Three-index conditions on a few orbitals: quintet MnP, (12e, 10o)

The bond length is set to 2.08 Å. H is the Coulomb Hamiltonian of 12 electrons in the 10 natural orbitals of a ⁵B₁ CASSCF/def2-SVP solution, with 14 inner orbitals (8 a₁, 3 b₁, 3 b₂) kept full. This finite model is defined by its integrals in double precision, and its lower bounds say nothing about the continuum.

Orbitals (C2v labels; main atomic weights):
1 (a₁): P 3sσ
2 (b₂): P 3pπ
3 (a₁): σ; P 3p 56%, Mn 4s 26%
4 (b₁): π; Mn 3d 57%, P 3p 42%
5 (b₂): Mn 3dπ
6 (a₁), 7 (a₂): Mn 3dδ
8 (a₁): σ on Mn; Mn 3d 76%, Mn 4s 22%
9 (b₁): π*; P 3p 56%, Mn 3d 43%
10 (a₁): σ*; Mn 4s 42%, P 3p 42%

The determinant Φ with occupations |2222111100⟩ and unpaired spins up lies at −1490.0431 hartree. E is H's lowest quintet eigenvalue, in millihartree (mEh) from there, and −E will be called the correlation energy. On which orbitals must T1 and T2′ be imposed to mend the DQG lower bound?

Energy bounds are rounded outwards (lower ones down, upper ones up). The gaps and percentages that follow come from the printed numbers.

⟨H⟩ is linear in the one- and two-electron density matrices (the moments), so its minimum under conditions that every state obeys is a lower bound, here certified in interval arithmetic. The minimizing moments are called the optimum. With annihilators a, occupations n = a†a and their total N, ⟨B†B⟩ ≥ 0 for any linear combination B of monomials aa (D), a†a† (Q) or a†a (G). For aaa (T1) or a†aa (T2), the three-electron terms cancel in ⟨B†B + BB†⟩ ≥ 0. T2′ is ⟨B†B + CC†⟩ ≥ 0, where C is of type a†aa and B adds single annihilators to it. The moments are averaged over the quintet (Ψ's below, too), and obey the sum rules ⟨S²⟩ = 6 and ⟨X(N − 12)⟩ = 0 for X = 1 or a†a.

Full CI (2,060 ⁵B₁ functions) gives a state Ψ with the leading weights |2222111100⟩ 0.460, |2221111110⟩ 0.206, |2220111120⟩ 0.110, |2212111101⟩ 0.069, |2211111111⟩ 0.050, |2202111102⟩ 0.031 and occupations 1.998, 1.986, 1.723, 1.418, 1.012, 1.000, 1.000, 0.998, 0.583, 0.281. With such a weight, Φ may lie well above the Hartree–Fock determinant, which would make relative gaps look smaller. Another quintet lies only about 11 mEh higher, so an optimum may resemble a mixture of states more than Ψ. Ψ proves E ≤ −220.52 and is numerically exact, so a lower bound's gap to that is its own slack. DQG gives E ≥ −258.7 in 0.5 s, a gap of 38.18 mEh, or 17% of the correlation energy.

Restricted to k orbitals, T1 and T2′ are matrices with one row for each operator, or k(2k² − k + 1) spin-adapted rows. The DQG optimum, with (uncertified) occupations 1.997, 1.620, 1.776, 1.627, 0.930, 1.006, 1.001, 1.075, 0.667, 0.301, violates them by over 10⁻⁵ on 17 of the 45 pairs, 109 of the 120 triples and 210 of the 210 quadruples of orbitals. An eigenvalue is the least value of a condition's mean square over B with coefficients of norm 1. Each line below adds the conditions on one of the most violated sets to DQG, or on all sets of a size at once, as separate matrices.
orbitals | rows | lowest eigenvalue | E ≥ | DQG gap closed
{4,9} | 14 | −0.061 | −258.1 | 1.6%
{2,5} | 14 | −0.031 | −258.6 | 0.3%
{4,5,9} | 48 | −0.065 | −257.8 | 2.4%
{4,9,10} | 48 | −0.062 | −258.1 | 1.6%
{4,8,9} | 48 | −0.062 | −257.8 | 2.4%
{4,8,9,10} | 116 | −0.067 | −257.4 | 3.4%
{4,5,9,10} | 116 | −0.066 | −257.8 | 2.4%
{4,5,8,9} | 116 | −0.066 | −257.6 | 2.9%
{2,4,5,9} | 116 | −0.065 | −256.0 | 7.1%
all pairs | 630 | – | −257.6 | 2.9%
all triples | 5760 | – | −252.3 | 17%

Now grow the best of those quadruples, 2 [P 3pπ], 4 [π], 5 [Mn 3dπ] and 9 [π*], by adding each time the orbital that exposes the lowest eigenvalue. The DQG optimum violates T1 on the set. For B = a₉↓a₉↑a₄↑ (braces are anticommutators), {B†, B} = n₄↑n₉↑n₉↓ + (1−n₄↑)(1−n₉↑)(1−n₉↓) = 1 − n₄↑ − n₉↑ − n₉↓ + n₄↑n₉↑ + n₄↑n₉↓ + n₉↑n₉↓ has the mean 0.001 in Ψ, but −0.056 in that optimum.
The DQG optimum violates T2′ on the set. Take B₁ = a†₂↑a₉↑a₄↑ and B₂ = a†₂↓a₉↓a₄↑.
rounded mean of | Ψ | DQG
{B₁†, B₁} = (1−n₂↑)n₄↑n₉↑ + n₂↑(1−n₄↑)(1−n₉↑) = n₂↑ − n₂↑n₄↑ − n₂↑n₉↑ + n₄↑n₉↑ | 0.092 | 0.034
{B₂†, B₂} = (1−n₂↓)n₄↑n₉↓ + n₂↓(1−n₄↑)(1−n₉↓) | 0.051 | 0.028
{B₁†, B₂} = −[n₄↑ + (1−n₄↑)]a†₂↓a†₉↑a₉↓a₂↑ = −a†₂↓a†₉↑a₉↓a₂↑ | −0.001 | −0.040
In the last column the cross term's size exceeds the Cauchy–Schwarz limit √(0.034×0.028) = 0.031. For B = B₁ + B₂, ⟨B†B + BB†⟩ = 0.034 + 0.028 − 2×0.040 = −0.018, against 0.141 in Ψ. With 116 rows on {2,4,5,9} (0.5 s), E ≥ −256.0: 7.1% of the DQG gap is closed.

Adding orbital 1, 3, 6, 7, 8 or 10 would expose an eigenvalue of −0.0013, −0.036, −0.064, −0.062, −0.058 or −0.014, so 6 [Mn 3dδ] is next. The previous optimum violates T1 on the enlarged set. Take B₁ = a₆↑a₄↓a₄↑, B₂ = a₉↓a₆↑a₄↑ and B₃ = a₉↑a₆↓a₄↑.
rounded mean of | Ψ | optimum
{B₁†, B₁} = n₄↑n₄↓n₆↑ + (1−n₄↑)(1−n₄↓)(1−n₆↑) = 1 − n₄↑ − n₄↓ − n₆↑ + n₄↑n₄↓ + n₄↑n₆↑ + n₄↓n₆↑ | 0.358 | 0.421
{B₂†, B₂} = n₄↑n₆↑n₉↓ + (1−n₄↑)(1−n₆↑)(1−n₉↓) | 0.051 | 0.057
{B₃†, B₃} = n₄↑n₆↓n₉↑ + (1−n₄↑)(1−n₆↓)(1−n₉↑) | 0.113 | 0.051
{B₁†, B₂} = −[n₄↑n₆↑ − (1−n₄↑)(1−n₆↑)]a†₄↓a₉↓ = (1 − n₄↑ − n₆↑)a†₄↓a₉↓ | −0.084 | −0.092
{B₁†, B₃} = [n₄↑ + (1−n₄↑)]a†₄↓a†₆↑a₉↑a₆↓ = a†₄↓a†₆↑a₉↑a₆↓ | 0.169 | 0.119
{B₂†, B₃} = [n₄↑ + (1−n₄↑)]a†₆↑a†₉↓a₉↑a₆↓ = a†₆↑a†₉↓a₉↑a₆↓ | −0.021 | 0.033
For B = B₁ + 2B₂ − 2B₃, the last column gives ⟨B†B + BB†⟩ = 0.421 + 4×0.057 + 4×0.051 − 4×0.092 − 4×0.119 − 8×0.033 = −0.255, against 0.170 in Ψ.
The previous optimum violates T2′ on the enlarged set. Take B₁ = a†₆↓a₅↓a₂↑ and B₂ = a†₆↑a₅↑a₂↑.
rounded mean of | Ψ | optimum
{B₁†, B₁} = n₂↑n₅↓(1−n₆↓) + (1−n₂↑)(1−n₅↓)n₆↓ = n₆↓ + n₂↑n₅↓ − n₂↑n₆↓ − n₅↓n₆↓ | 0.169 | 0.169
{B₂†, B₂} = n₂↑n₅↑(1−n₆↑) + (1−n₂↑)(1−n₅↑)n₆↑ | 0.167 | 0.114
{B₁†, B₂} = −[n₂↑ + (1−n₂↑)]a†₅↓a†₆↑a₆↓a₅↑ = −a†₅↓a†₆↑a₆↓a₅↑ | −0.164 | −0.154
In the last column the cross term's size exceeds the Cauchy–Schwarz limit √(0.169×0.114) = 0.139. For B = B₁ + B₂, ⟨B†B + BB†⟩ = 0.169 + 0.114 − 2×0.154 = −0.025, against 0.008 in Ψ. With 230 rows on {2,4,5,6,9} (0.5 s), E ≥ −254.7: 10% of the DQG gap is closed.

Adding orbital 1, 3, 7, 8 or 10 would expose an eigenvalue of −0.0018, −0.047, −0.054, −0.054 or −0.035, so 8 [σ on Mn] is next. The previous optimum violates T1 on the enlarged set. Take B₁ = a₈↑a₄↓a₄↑, B₂ = a₉↓a₈↑a₄↑ and B₃ = a₉↑a₈↓a₄↑.
rounded mean of | Ψ | optimum
{B₁†, B₁} = n₄↑n₄↓n₈↑ + (1−n₄↑)(1−n₄↓)(1−n₈↑) = 1 − n₄↑ − n₄↓ − n₈↑ + n₄↑n₄↓ + n₄↑n₈↑ + n₄↓n₈↑ | 0.358 | 0.423
{B₂†, B₂} = n₄↑n₈↑n₉↓ + (1−n₄↑)(1−n₈↑)(1−n₉↓) | 0.051 | 0.064
{B₃†, B₃} = n₄↑n₈↓n₉↑ + (1−n₄↑)(1−n₈↓)(1−n₉↑) | 0.111 | 0.054
{B₁†, B₂} = −[n₄↑n₈↑ − (1−n₄↑)(1−n₈↑)]a†₄↓a₉↓ = (1 − n₄↑ − n₈↑)a†₄↓a₉↓ | −0.083 | −0.074
{B₁†, B₃} = [n₄↑ + (1−n₄↑)]a†₄↓a†₈↑a₉↑a₈↓ = a†₄↓a†₈↑a₉↑a₈↓ | 0.166 | 0.086
{B₂†, B₃} = [n₄↑ + (1−n₄↑)]a†₈↑a†₉↓a₉↑a₈↓ = a†₈↑a†₉↓a₉↑a₈↓ | −0.019 | 0.046
For B = B₁ + 2B₂ − 2B₃, the last column gives ⟨B†B + BB†⟩ = 0.423 + 4×0.064 + 4×0.054 − 4×0.074 − 4×0.086 − 8×0.046 = −0.113, against 0.162 in Ψ.
The previous optimum violates T2′ on the enlarged set. Take B₁ = a†₈↓a₄↓a₄↑, B₂ = a†₈↓a₉↓a₄↑ and B₃ = a†₈↑a₉↑a₄↑.
rounded mean of | Ψ | optimum
{B₁†, B₁} = n₄↑n₄↓(1−n₈↓) + (1−n₄↑)(1−n₄↓)n₈↓ = n₈↓ + n₄↑n₄↓ − n₄↑n₈↓ − n₄↓n₈↓ | 0.358 | 0.386
{B₂†, B₂} = n₄↑(1−n₈↓)n₉↓ + (1−n₄↑)n₈↓(1−n₉↓) | 0.051 | 0.061
{B₃†, B₃} = n₄↑(1−n₈↑)n₉↑ + (1−n₄↑)n₈↑(1−n₉↑) | 0.112 | 0.052
{B₁†, B₂} = [n₄↑(1−n₈↓) − (1−n₄↑)n₈↓]a†₄↓a₉↓ = (n₄↑ − n₈↓)a†₄↓a₉↓ | 0.082 | 0.061
{B₁†, B₃} = [n₄↑ + (1−n₄↑)]a†₄↓a†₈↑a₉↑a₈↓ = a†₄↓a†₈↑a₉↑a₈↓ | 0.166 | 0.086
{B₂†, B₃} = −[n₄↑ + (1−n₄↑)]a†₈↑a†₉↓a₉↑a₈↓ = −a†₈↑a†₉↓a₉↑a₈↓ | 0.019 | −0.046
For B = B₁ − 2B₂ − 2B₃, the last column gives ⟨B†B + BB†⟩ = 0.386 + 4×0.061 + 4×0.052 − 4×0.061 − 4×0.086 − 8×0.046 = −0.118, against 0.170 in Ψ. With 402 rows on {2,4,5,6,8,9} (0.6 s), E ≥ −253.5: 14% of the DQG gap is closed.

Adding orbital 1, 3, 7 or 10 would expose an eigenvalue of −0.0054, −0.068, −0.060 or −0.049, so 3 [σ] is next. With 644 rows on {2,3,4,5,6,8,9} (0.9 s), E ≥ −249.0: 25% of the DQG gap is closed.

Adding orbital 1, 7 or 10 would expose an eigenvalue of −0.0070, −0.074 or −0.088, so 10 [σ*] is next. With 968 rows on {2,3,4,5,6,8,9,10} (1.9 s), E ≥ −237.65: 55% of the DQG gap is closed.

Adding orbital 1 or 7 would expose an eigenvalue of −0.012 or −0.10, so 7 [Mn 3dδ] is next. With 1,386 rows on {2,3,4,5,6,7,8,9,10} (4.5 s), E ≥ −230.56: 74% of the DQG gap is closed.

Orbital 1 [P 3sσ] comes last. With 1,910 rows on {1,2,3,4,5,6,7,8,9,10} (9.0 s), E ≥ −226.81: 84% of the DQG gap is closed, and 6.29 mEh (2.9% of the correlation energy) is left.

Leaving one orbital out loses part of the full gain, from DQG to T1 and T2′ on all orbitals:
orbital | occupation in Ψ | E ≥ | share of the full gain lost
1 [P 3sσ] | 1.998 | −230.56 | 12%
2 [P 3pπ] | 1.986 | −242.0 | 48%
3 [σ] | 1.723 | −244.0 | 54%
4 [π] | 1.418 | −244.7 | 56%
5 [Mn 3dπ] | 1.012 | −241.5 | 46%
6 [Mn 3dδ] | 1.000 | −236.20 | 29%
7 [Mn 3dδ] | 1.000 | −234.91 | 25%
8 [σ on Mn] | 0.998 | −243.2 | 51%
9 [π*] | 0.583 | −242.8 | 50%
10 [σ*] | 0.281 | −244.0 | 54%

So 8 of the 10 orbitals, with 51% of the rows, bring 66% of what all 10 gain.